Four estimates tested against bounds for the three-state quantum Potts model on a square

The bonds ⟨ij⟩ are 1–2, 1–4, 2–3, 3–4. Each site has one of three colours. A bond with equal colours has energy J, and each change of one site's colour has amplitude −h. On which side of the lowest eigenvalue E₀ do the usual estimates from three moments of a state φ fall?
  (a) J = 6; h = 1; φ is built from a configuration of lowest energy
  (b) J = −6; h = 1; φ is spread over all configurations
  (c) J = 2; h = 3; φ is built from a configuration of lowest energy

Bounds are rounded outwards (lower ones down, upper ones up), while estimates and Ritz values are rounded to the nearest. Percentages come from the rounded numbers as printed.

(a) No off-diagonal element is positive, so by Perron–Frobenius some ground state is nonnegative and has every symmetry. Up to the site permutations (1 2 3 4) and (1 3), and renaming the colours, the amplitudes (with their weights) are ψ₁ on AAAA (3), ψ₂ on AAAB (24), ψ₃ on AABB (12), ψ₄ on AABC (24), ψ₅ on ABAB (6), ψ₆ on ABAC (12). The weight w counts the configurations that share an amplitude. H is symmetric for the squared norm Σ wψ², and ⟨H⟩ = Σ wψ(Hψ)/Σ wψ². On the amplitudes, H acts as
  (Hψ)₁ = 24ψ₁ − 8ψ₂
  (Hψ)₂ = −ψ₁ + 11ψ₂ − 2ψ₃ − 2ψ₄ − ψ₅ − ψ₆
  (Hψ)₃ = −4ψ₂ + 12ψ₃ − 4ψ₄
  (Hψ)₄ = −2ψ₂ − 2ψ₃ + 4ψ₄ − 2ψ₆
  (Hψ)₅ = −4ψ₂ − 4ψ₆
  (Hψ)₆ = −2ψ₂ − 4ψ₄ − 2ψ₅

φ = (0, 0, 0, 0, 1, 0) has Hφ = (0, −1, 0, 0, 0, −2) and H²φ = (8, −9, 4, 6, 12, 2). Its means of H, H² and H³ are 0/6, 72/6, 168/6, so its energy is η = 0, with variance σ² = 12 and third central moment κ = 28. In the span of φ and Hφ, the Ritz values are η + y ± √(y² + σ²) with y = κ/(2σ²), here 7/6 ± √(49/36 + 12) ≈ −2.489, 4.822, and φ's squared overlap with the lower state is p = [1 + y/√(y² + σ²)]/2 ≈ 0.660.

For any positive ψ, the lowest level is a weighted average of the entry-by-entry ratios Hψ/ψ, as the overlap of ψ with that nonnegative ground state shows. So the least ratio is a lower bound (Barta), while ⟨H⟩ is an upper bound. ψ = (4, 11, 7, 17, 60, 51) gives Hψ = (8, −42, −28, −70, −248, −210), with ratios of about 2, −3.82, −4, −4.12, −4.13, −4.12. The least gives E₀ ≥ −62/15 ≥ −4.1334, and ⟨H⟩ = (96 − 11088 − 2352 − 28560 − 89280 − 128520)/(48 + 2904 + 588 + 6936 + 21600 + 31212) = −3607/879 ≤ −4.1035.

Hence −4.1334 ≤ E₀ ≤ −4.1035, a gap of 0.73% of the trial energy's depth below the best unsymmetrized configuration (at 0). Numerically (uncertified) E₀ ≈ −4.1050, so the lower bound has 95% of the slack.

Set against that enclosure, the estimates from φ (with the Ritz values and p unrounded) are
  Weinstein, η − σ: −3.464, above E₀
  Temple, η − σ²/(β − η) with the upper Ritz value for β: −2.489, above E₀
  Davidson, which multiplies the lower Ritz value's gain on η by 2 − p: −3.336, above E₀
  connected moments, η − σ⁴/κ: −5.143, below E₀
Temple's formula has returned the lower Ritz value, an upper bound: it needs a β that is at most the second level. Weinstein's interval η ± σ always holds some level, but here not the lowest.

(b) Now
  (Hψ)₁ = −24ψ₁ − 8ψ₂
  (Hψ)₂ = −ψ₁ − 13ψ₂ − 2ψ₃ − 2ψ₄ − ψ₅ − ψ₆
  (Hψ)₃ = −4ψ₂ − 12ψ₃ − 4ψ₄
  (Hψ)₄ = −2ψ₂ − 2ψ₃ − 8ψ₄ − 2ψ₆
  (Hψ)₅ = −4ψ₂ − 4ψ₆
  (Hψ)₆ = −2ψ₂ − 4ψ₄ − 2ψ₅

φ = (1, 1, 1, 1, 1, 1) has Hφ = (−32, −20, −20, −14, −8, −8) and H²φ = (928, 376, 376, 208, 112, 112). Its means of H, H² and H³ are −1296/81, 23328/81, −445824/81, so η = −16, with σ² = 32 and κ = 128. The Ritz values are −14 ± √(4 + 32) ≈ −20.000, −8.000, and p ≈ 0.667.

ψ = (50, 5, 2, 1, 1, 1) gives Hψ = (−1240, −123, −48, −24, −24, −16), with ratios −24.8, −24.6, −24, −24, −24, −16. The least gives E₀ ≥ −124/5 = −24.8, and ⟨H⟩ = (−186000 − 14760 − 1152 − 576 − 144 − 192)/(7500 + 600 + 48 + 24 + 6 + 12) ≤ −24.7648.

Hence −24.8 ≤ E₀ ≤ −24.7648, a gap of 4.6% of the trial energy's depth below the best unsymmetrized configuration (at −24). Numerically E₀ ≈ −24.7713, so the lower bound has 82% of the slack.

Set against that enclosure, the estimates from φ (with the Ritz values and p unrounded) are
  Weinstein: −21.657, above E₀
  Temple: −20.000, above E₀
  Davidson: −21.333, above E₀
  connected moments: −24.000, above E₀

(c) Now
  (Hψ)₁ = 8ψ₁ − 24ψ₂
  (Hψ)₂ = −3ψ₁ + ψ₂ − 6ψ₃ − 6ψ₄ − 3ψ₅ − 3ψ₆
  (Hψ)₃ = −12ψ₂ + 4ψ₃ − 12ψ₄
  (Hψ)₄ = −6ψ₂ − 6ψ₃ − 4ψ₄ − 6ψ₆
  (Hψ)₅ = −12ψ₂ − 12ψ₆
  (Hψ)₆ = −6ψ₂ − 12ψ₄ − 6ψ₅

φ = (0, 0, 0, 0, 1, 0) has Hφ = (0, −3, 0, 0, 0, −6) and H²φ = (72, 15, 36, 54, 108, 18). Its means of H, H² and H³ are 0/6, 648/6, −2376/6, so η = 0, with σ² = 108 and κ = −396. The Ritz values are −11/6 ± √(121/36 + 108) ≈ −12.386, 8.719, and p ≈ 0.413.

ψ = (23, 28, 28, 31, 35, 35) gives Hψ = (−488, −605, −596, −670, −756, −750), with ratios of about −21.22, −21.61, −21.29, −21.61, −21.6, −21.43. The least gives E₀ ≥ −670/31 ≥ −21.6130, and ⟨H⟩ = (−33672 − 406560 − 200256 − 498480 − 158760 − 315000)/(1587 + 18816 + 9408 + 23064 + 7350 + 14700) ≤ −21.5245.

Hence −21.6130 ≤ E₀ ≤ −21.5245, a gap of 0.41% of the trial energy's depth below the best unsymmetrized configuration (at 0). Numerically E₀ ≈ −21.5250, so the lower bound has over 99% of the slack.

Set against that enclosure, the estimates from φ (with the Ritz values and p unrounded) are
  Weinstein: −10.392, above E₀
  Temple: −12.386, above E₀
  Davidson: −19.655, above E₀
  connected moments: 29.455, above E₀